A one-dimensional cluster A₃B₃ with contact forces

The real line holds three bosons A of mass 1 and three bosons B of mass 5. H = Σpᵢ²/2mᵢ + Σgᵢⱼδ(xᵢ − xⱼ) over 15 pairs (ħ = 1), where g(AA) = −1, g(AB) = −3 and g(BB) = −4. Is A₃B₃ stable, and where is the bottom E of its spectrum?

Decimal bounds, including those on the margin of stability, are rounded outwards (lower ones down, upper ones up). Percentages come from the printed bounds.

A pair of reduced mass μ has the cusp exp(−κ|x|), with κ = −μg: κ(AA) = 1 × 1/2 = 1/2, κ(AB) = 3 × 5/6 = 5/2 and κ(BB) = 4 × 5/2 = 10. So A₂ is bound at −½ × 1/2 × 1 = −1/4, AB is bound at −½ × 5/2 × 3 = −15/4 and B₂ is bound at −½ × 10 × 4 = −20.

Hall–Post: the internal kinetic energy is the sum of the pairs' relative ones with weights (mᵢ + mⱼ)/18, and each weight divides that pair's energy. That gives E ≥ −3 × (1/4)/(1/9) − 9 × (15/4)/(1/3) − 3 × 20/(5/9) = −216.

Barta: E is at least the least Hψ/ψ of any positive ψ. The product ψ of the 15 cusps cancels every δ, and decays in each gap at the rate a = Σκ of the pairs spanning it. With vᵢ = −∂ᵢ ln ψ/mᵢ, the ten orderings up to reflection have
ordering | a | v | Hψ/ψ = −Σ½mv² | probability
AAABBB | 17/2, 16, 45/2, 35, 55/2 | −17/2, −15/2, −13/2, −5/2, 3/2, 11/2 | −729/4 | 0.1332
AABABB | 17/2, 16, 67/2, 35, 55/2 | −17/2, −15/2, −7/2, −3/2, 3/2, 11/2 | −709/4 | 0.0895
AABBAB | 17/2, 16, 67/2, 31, 55/2 | −17/2, −15/2, −7/2, 1/2, 7/2, 11/2 | −709/4 | 0.1010
AABBBA | 17/2, 16, 67/2, 31, 17/2 | −17/2, −15/2, −7/2, 1/2, 9/2, 17/2 | −729/4 | 0.3268
ABAABB | 17/2, 31, 67/2, 35, 55/2 | −17/2, −9/2, −5/2, −3/2, 3/2, 11/2 | −689/4 | 0.0462
ABABAB | 17/2, 31, 67/2, 31, 55/2 | −17/2, −9/2, −5/2, 1/2, 7/2, 11/2 | −689/4 | 0.0521
ABABBA | 17/2, 31, 67/2, 31, 17/2 | −17/2, −9/2, −5/2, 1/2, 9/2, 17/2 | −709/4 | 0.1687
ABBAAB | 17/2, 31, 67/2, 31, 55/2 | −17/2, −9/2, −1/2, 5/2, 7/2, 11/2 | −689/4 | 0.0521
BAAABB | 55/2, 31, 67/2, 35, 55/2 | −11/2, −7/2, −5/2, −3/2, 3/2, 11/2 | −669/4 | 0.0143
BAABAB | 55/2, 31, 67/2, 31, 55/2 | −11/2, −7/2, −5/2, 1/2, 7/2, 11/2 | −669/4 | 0.0161
The least value, in AAABBB and AABBBA, proves E ≥ −729/4 = −182.2500. The probabilities go as 1/Πa, and averaging with their unrounded values gives E ≤ −178.4939.

The v need not be a gradient. Squaring ∂ᵢ + mᵢvᵢ proves E ≥ −max Σ½mv² whenever the separation speeds of two neighbours, before and after their exchange, add up to at least −2g: 2 for AA, 6 for AB and 8 for BB. The optimum rounds to this, with v reversed and negated in mirror images.
ordering | v | Σ½mv²
AAABBB | −8.36, −7.36, −6.36, −2.53, 1.47, 5.47 | 178.46115
AABABB | −8.38, −7.38, −3.62, −1.45, 1.54, 5.54 | 178.81465
AABBAB | −8.37, −7.37, −3.57, 0.43, 3.44, 5.59 | 178.54845
AABBBA | −8.36, −7.36, −3.51, 0.49, 4.49, 8.34 | 178.60815
ABAABB | −8.4, −4.7, −2.46, −1.46, 1.58, 5.58 | 178.6786
ABABAB | −8.39, −4.66, −2.46, 0.49, 3.45, 5.64 | 178.58635
ABABBA | −8.37, −4.6, −2.45, 0.55, 4.55, 8.36 | 178.387
ABBAAB | −8.38, −4.6, −0.6, 2.45, 3.45, 5.68 | 178.5207
BAAABB | −5.76, −3.46, −2.46, −1.46, 1.62, 5.62 | 178.5434
BAABAB | −5.73, −3.46, −2.46, 0.54, 3.46, 5.68 | 178.46465
In AABBBA, for instance, AA has 2 × 1 = 2, AB has 3.85 + 2.15 = 6 with ABABBA, BB has 2 × 4 = 8 and BA has 3.85 + 2.15 = 6 with AABBAB. Hence E ≥ −178.81465.

For an upper bound, let the rate in a gap depend freely on the two groups that it separates: a = 8.4 for A–A₂B₃, 27.7 for B–A₃B₂, 15.8 for A₂–AB₃, 31.1 for AB–A₂B₂, 35.1 for B₂–A₃B, 22.2 for A₃–B₃ and 33.6 for A₂B–AB₂.
ordering | probability | v | Σ½mv² | contacts Σga
AAABBB | 0.1347 | −8.4, −7.4, −6.4, −2.58, 1.48, 5.54 | 182.0 | −8.4 − 15.8 − 66.6 − 140.4 − 110.8 = −342
AABABB | 0.0890 | −8.4, −7.4, −3.56, −1.5, 1.48, 5.54 | 177.7 | −8.4 − 47.4 − 100.8 − 105.3 − 110.8 = −372.7
AABBAB | 0.1004 | −8.4, −7.4, −3.56, 0.5, 3.4, 5.54 | 177.5 | −8.4 − 47.4 − 134.4 − 93.3 − 83.1 = −366.6
AABBBA | 0.3312 | −8.4, −7.4, −3.56, 0.5, 4.54, 8.4 | 181.8 | −8.4 − 47.4 − 134.4 − 124.4 − 25.2 = −339.8
ABAABB | 0.0452 | −8.4, −4.54, −2.5, −1.5, 1.48, 5.54 | 173.3 | −25.2 − 93.3 − 33.6 − 105.3 − 110.8 = −368.2
ABABAB | 0.0510 | −8.4, −4.54, −2.5, 0.5, 3.4, 5.54 | 173.1 | −25.2 − 93.3 − 100.8 − 93.3 − 83.1 = −395.7
ABABBA | 0.1683 | −8.4, −4.54, −2.5, 0.5, 4.54, 8.4 | 177.4 | −25.2 − 93.3 − 100.8 − 124.4 − 25.2 = −368.9
ABBAAB | 0.0510 | −8.4, −4.54, −0.5, 2.5, 3.4, 5.54 | 173.1 | −25.2 − 124.4 − 100.8 − 31.1 − 83.1 = −364.6
BAAABB | 0.0137 | −5.54, −3.4, −2.5, −1.5, 1.48, 5.54 | 169.0 | −83.1 − 31.1 − 33.6 − 105.3 − 110.8 = −363.9
BAABAB | 0.0155 | −5.54, −3.4, −2.5, 0.5, 3.4, 5.54 | 168.8 | −83.1 − 31.1 − 100.8 − 93.3 − 83.1 = −391.4
The unrounded entries give E ≤ −178.5262, and sums of 3, 8 and 24 such functions, which lack in–out correlation between identical particles, give −178.5296, −178.5332 and −178.5346 (0.84 s).

Against E ≤ −178.5346, relative gaps are 21% for Hall–Post, 2.1% for Barta and 0.013% for the unrounded v, whose bound is −178.5581 (40 ms). Uncertified, the optimum's multipliers (and the trial state) give probability 0.336 (0.332) to AABBBA, 0.168 (0.168) to ABABBA and 0.137 (0.135) to AAABBB, the trial state's three likeliest orderings, while ⟨δ⟩ is 4.03 (4.03) for AA, 6.24 (6.23) for AB and 14.72 (14.74) for BB.

The same bound on the fragments gives thresholds of at least −141.5409 for A + A₂B₃, at least −109.0215 for A₂ + AB₃, −81 for A₃ + B₃, at least −68.5216 for B + A₃B₂, at least −53.1822 for AB + A₂B₂, at least −42.3416 for A₂B + AB₂ and −36 for B₂ + A₃B. So A₃B₃ is stable, by at least 36.9937, or about 21% of |E|.